A quantum dot with 13 nuclei, in a field

An electron spin 1/2 has H = 60 Sᶻ + Σ A S·I (model values, MHz) with 1 × ⁷¹Ga (I = 3/2, A = 10), 6 × ⁷⁵As (I = 3/2, A = 5) and 6 × ¹¹⁵In (I = 9/2, A = 2). Bound the lowest energy E at M = Sᶻ + Σ Iᶻ = −15, 0 and 11.

Bounds are rounded outwards (lower ones down, upper ones up), and the pieces' minima and the coefficients in Hψ/ψ are rounded down. Gains and percentages come from the printed bounds.

A star of bonds has no sign problem, so by Perron–Frobenius each group's total spin K is maximal in the lowest state, K = (3/2, 9, 27). Give each a piece A S·K + βSᶻ − μm, with m = Sᶻ + Kᶻ. These sum to H − μM if Σβ = 60 + 2μ, and then E ≥ μM + the sum of their minima. Their lower Breit–Rabi levels are −A/4 − μm − ½√(A²(K+½)² + 2Aβm + β²), or AK/2 ± β/2 − μm in the stretched states m = ±(K+½). With μ = 0, β = (40, 20, 0) gives E ≥ −28.958 − 34.251 − 28.000 = −91.209 at every M.

Barta's bound is E ≥ min Hψ/ψ for any ψ > 0, with the off-diagonal elements made negative. View a group as 2K qubits with n up, and take ψ = Π zⁿ. To the diagonal energy, flip-flops add −Σ|A|z(2K − n)/2 with the electron up, and −Σ|A|n/(2z) with it down.

M = −15. The basis state Sᶻ = −1/2, Kᶻ = (3/2, 9, −25) gives E ≤ −(60 + 10×3/2 + 5×9 − 2×25)/2 = −35. With μ = −0.8 the minima are:
  A = 10, β = 3.4, at m = 1: −2.5 + 0.8 − ½√(20² + 68 + 3.4²) ≥ −12.650
  A = 5, β = 15, at m = −3/2: −1.25 − 1.2 − ½√(47.5² − 225 + 15²) ≥ −26.200
  A = 2, β = 40, at m = −27/2: −0.5 − 10.8 − ½√(55² − 2160 + 40²) ≥ −36.125
So E ≥ −12.650 − 26.200 − 36.125 + 12 = −62.975. With z = (1.24, 1.24, 0.311), Hψ/ψ is at least:
  electron up, Σn = 22: −118.194 + 11.2n₁ + 5.6n₂ + 1.311n₃, least at (0, 0, 22): −89.352
  electron down, Σn = 23: 27 − 9.033n₁ − 4.517n₂ − 4.216n₃, least at (3, 18, 2): −89.837
So E ≥ −89.837 by Barta. Diagonalizing 152 states certifies [−56.9264, −56.9263], with ⟨Kᶻ⟩ ≈ (0.17, −0.66, −14.38).

M = 0. The basis state Sᶻ = −1/2, Kᶻ = (3/2, 9, −10) gives E ≤ −(60 + 10×3/2 + 5×9 − 2×10)/2 = −50. With μ = −0.65 the minima are:
  A = 10, β = 2.7, at m = 0: −2.5 − ½√(20² + 2.7²) ≥ −12.591
  A = 5, β = 14, at m = 7/2: −1.25 + 2.275 − ½√(47.5² + 490 + 14²) ≥ −26.097
  A = 2, β = 42, at m = −7/2: −0.5 − 2.275 − ½√(55² − 588 + 42²) ≥ −35.183
So E ≥ −12.591 − 26.097 − 35.183 = −73.871. With z = (1.46, 1.46, 1.46), Hψ/ψ is at least:
  electron up, Σn = 37: −193.44 + 12.3n₁ + 6.15n₂ + 2.46n₃, least at (0, 0, 37): −102.42
  electron down, Σn = 38: 27 − 8.425n₁ − 4.213n₂ − 1.685n₃, least at (3, 18, 17): −102.754
So E ≥ −102.754 by Barta. Diagonalizing 152 states certifies [−68.1007, −68.1006], with ⟨Kᶻ⟩ ≈ (0.71, 3.13, −3.57).

M = 11. The basis state Sᶻ = −1/2, Kᶻ = (3/2, 9, 1) gives E ≤ −(60 + 10×3/2 + 5×9 + 2×1)/2 = −61. With μ = −0.56 the minima are:
  A = 10, β = 5.88, at m = 1: −2.5 + 0.56 − ½√(20² + 117.6 + 5.88²) ≥ −13.690
  A = 5, β = 12, at m = 7/2: −1.25 + 1.96 − ½√(47.5² + 420 + 12²) ≥ −25.844
  A = 2, β = 41, at m = 7/2: −0.5 + 1.96 − ½√(55² + 574 + 41²) ≥ −34.872
So E ≥ −13.690 − 25.844 − 34.872 − 6.16 = −80.566. With z = (1.7, 1.7, 3.7), Hψ/ψ is at least:
  electron up, Σn = 48: −328.8 + 13.5n₁ + 6.75n₂ + 4.7n₃, least at (0, 0, 48): −103.2
  electron down, Σn = 49: 27 − 7.942n₁ − 3.971n₂ − 1.271n₃, least at (3, 18, 28): −103.892
So E ≥ −103.892 by Barta. Diagonalizing 152 states certifies [−74.9289, −74.9288], with ⟨Kᶻ⟩ ≈ (1.00, 5.25, 5.11).

Each bound's distance from the upper end of E's enclosure, relative to that end's gain below the basis state. The last two bounds optimize a log ψ that is quadratic in the n's:
M | gain | pieces | Barta | quadratic, lower | quadratic, upper
−15 | 21.9263 | 28% | 150% | −57.17 (1.1%) | −56.9259 (<0.01%)
0 | 18.1006 | 32% | 191% | −68.94 (4.6%) | −68.0982 (0.013%)
11 | 13.9288 | 40% | 208% | −76.35 (10%) | −74.9244 (0.032%)